A spin glass with unequal bonds on the square bilayer, repeating every 18 sites

The infinite square bilayer consists of the integer points (x, y, z) with z = 0 or 1, with metric R² = x² + y² + z². Spins σ = ±1 have H = −Σ J σσ′, with bonds on the pairs at R² = 1. The couplings have periods (3,0,0) and (0,3,0). A cell's sites are a (0,0,0), b (1,0,0), c (2,0,0), d (0,1,0), e (1,1,0), f (2,1,0), g (0,2,0), h (1,2,0), i (2,2,0), j (0,0,1), k (1,0,1), l (2,0,1), m (0,1,1), n (1,1,1), o (2,1,1), p (0,2,1), q (1,2,1), r (2,2,1). Two letters name a bond, which may cross into the next cell. Unless listed, J = 1.

Sample 1: J = −1 on cl, df, dm, hq, jk, jp, lr, nq, pr; J = −2 on ab, ad, ef, en; J = 2 on de, dg, fo, kn, lo; J = −3 on hi; J = 3 on ci, eh, gp, ir, jm, kl, mn, mo, pq.
Sample 2: J = −1 on ad, bk, gi, jp; J = −2 on bh, dg; J = 2 on aj, be, gh, hi, hq, kl; J = −3 on fo, ir; J = 3 on ci, ef, eh, en, fi, lo, lr.
Sample 3: J = −1 on gh, gp, hi, kq, mn, nq; J = −2 on ci, fo, jl, or, qr; J = 2 on ad, aj, cl, de, df, eh, gi, jm, kl; J = −3 on ab, jp; J = 3 on be, bk, dm, hq, ir, lr, pr.
Sample 4: J = −1 on ac, ag, aj, bh, fi, lo, mn, mp, qr; J = −2 on be, dm, hi, jk, jp, mo, nq; J = 2 on en, gh, kl, kq, no, pr; J = −3 on eh, hq, or; J = 3 on ab, bc, de, fo, gi, ir.

Bound each sample's ground-state energy per cell, E₀, over all configurations of the infinite lattice.

Per cell, E = −S + 2W, where S is the sum of the strengths |J|, and W is that sum over the broken (positive) terms. A loop with a negative product of J is frustrated: it must break a bond. If such loops are weighted so that those through each term add to at most its strength, their total weight is at most W. Those tried here repeat no letter, and loops must close in the infinite lattice.

Sample 1 has S = 74. Its shortest candidates have 4 terms (abhg, aclj, agpj, bcfe, bcih, bclk, benk, bhqk, cfol, dfig, dgpm, ehqn, ghqp, girp, jknm, jlrp, klrq, mnqp, morp, norq), and the best weights give W ≥ 9. Breaking be, bh, cl, gi, hq, jk, jp, mp, qr in every cell would pay for these, but gives abcfed no break. Allowing up to 6 terms (122 candidates) gives 10.
The certificate puts weight 1 on aclj, bcih, dgpm, dfig, ghqp, jknm, norq, befolk, cfolri, jmnkqp. So E₀ ≥ −74 + 2·10 = −54.
Setting σ = −1 only on b, c, d, e, g, h, p, q, and reversing all spins with each step of (0,3,0), breaks ac, bh, bk, cf, gi, hq, jk, jp, mp, qr, so W = 10 and E₀ = −54. The shortest loops proved 90% of W. A ground state can break terms with spare strength only at zero density, and here these are ab, ad, ag, ci, de, ef, eh, en, gp, hi, ir, jm, kl, mn, mo, pq, pr.

Sample 2 has S = 71. Its shortest candidates have 4 terms (abed, abhg, abkj, acfd, acig, admj, agpj, bcih, bclk, benk, cfol, cirl, dehg, dfom, dgpm, efon, hirq, jkqp, jlrp), and the best weights give W ≥ 10. Breaking ag, bc, bk, cf, cl, de, dm, jp, no, qr in every cell would pay for these, but gives abhqkj no break. Allowing up to 6 terms (119 candidates) gives 12.
The certificate puts weight 1 on abhg, acfd, bcih, cirl, dgpm, dehg, efon, jlrp, benmjk, eforqh, efolkn, hirlkq. So E₀ ≥ −71 + 2·12 = −47.
Setting σ = +1 only on d, l, o, r, and reversing all spins with each step of (3,0,0), breaks ac, bh, bk, cl, de, dm, jp, kl, no, qr, so W = 12 and E₀ = −47. The shortest loops proved 83% of W. Strength is spare on aj, be, ci, eh, fi, gi, ir, lo, mo, nq, pq.

Sample 3 has S = 77. Its shortest candidates have 4 terms (abed, abkj, acig, aclj, bhqk, cfol, cirl, dehg, denm, dfom, dgpm, efih, efon, ehqn, girp, jknm, jlom, morp, norq), and the best weights give W ≥ 11. Breaking ag, bh, cl, de, ef, gp, jk, mo, nq in every cell would pay for these, but gives abkqpj no break. Allowing up to 6 terms (127 candidates) gives 13.
The certificate puts weight 2 on abed; 1 on aclj, bhqk, cfol, dgpm, dfom, ehqn, efih, jknm, agirpj, bcirlk, ghqpri. So E₀ ≥ −77 + 2·13 = −51.
Setting σ = −1 only on b, e, h, k, l, n, o, q, and reversing all spins with each step of (0,3,0), breaks ag, bc, bh, cl, de, ef, gp, jk, mo, nq, pq, so W = 13 and E₀ = −51. The shortest loops proved 85% of W. Strength is spare on ab, be, bk, ci, df, dm, jl, jm, jp, kl, lr, no, or, pr, qr.

Sample 4 has S = 76. Its shortest candidates have 4 terms (abed, acfd, agpj, bcfe, benk, cfol, dehg, dfig, efih, ehqn, ghqp, hirq, jlrp, klon, klrq, mnqp, morp, norq), and the best weights give W ≥ 10. Breaking ad, dg, ef, en, gp, jl, lo, mp, qr in every cell would pay for these, but gives agirpj no break. Allowing up to 6 terms (116 candidates) gives 12.
The certificate puts weight 1 on ehqn, jlrp, klon, bedmjk, ehiron; 1/2 on agpj, abed, acfd, bcfe, dfig, efih, ghqp, hirq, mnqp, morp, agirpj, bcirqh, dgirom, dehqnm. So E₀ ≥ −76 + 2·12 = −52.
Setting σ = +1 only on d, e, i, j, p, q, r, and reversing all spins with each step of (3,0,0) or (0,3,0), breaks ad, dg, ef, en, gp, jm, lo, mn, pr, qr, so W = 12 and E₀ = −52. The shortest loops proved 83% of W. Strength is spare on ab, ac, bc, bh, ci, cl, de, fo, gh, gi, jk, kl, kq, mo, or.

All this took 0.4 s, with the cell's loops already listed.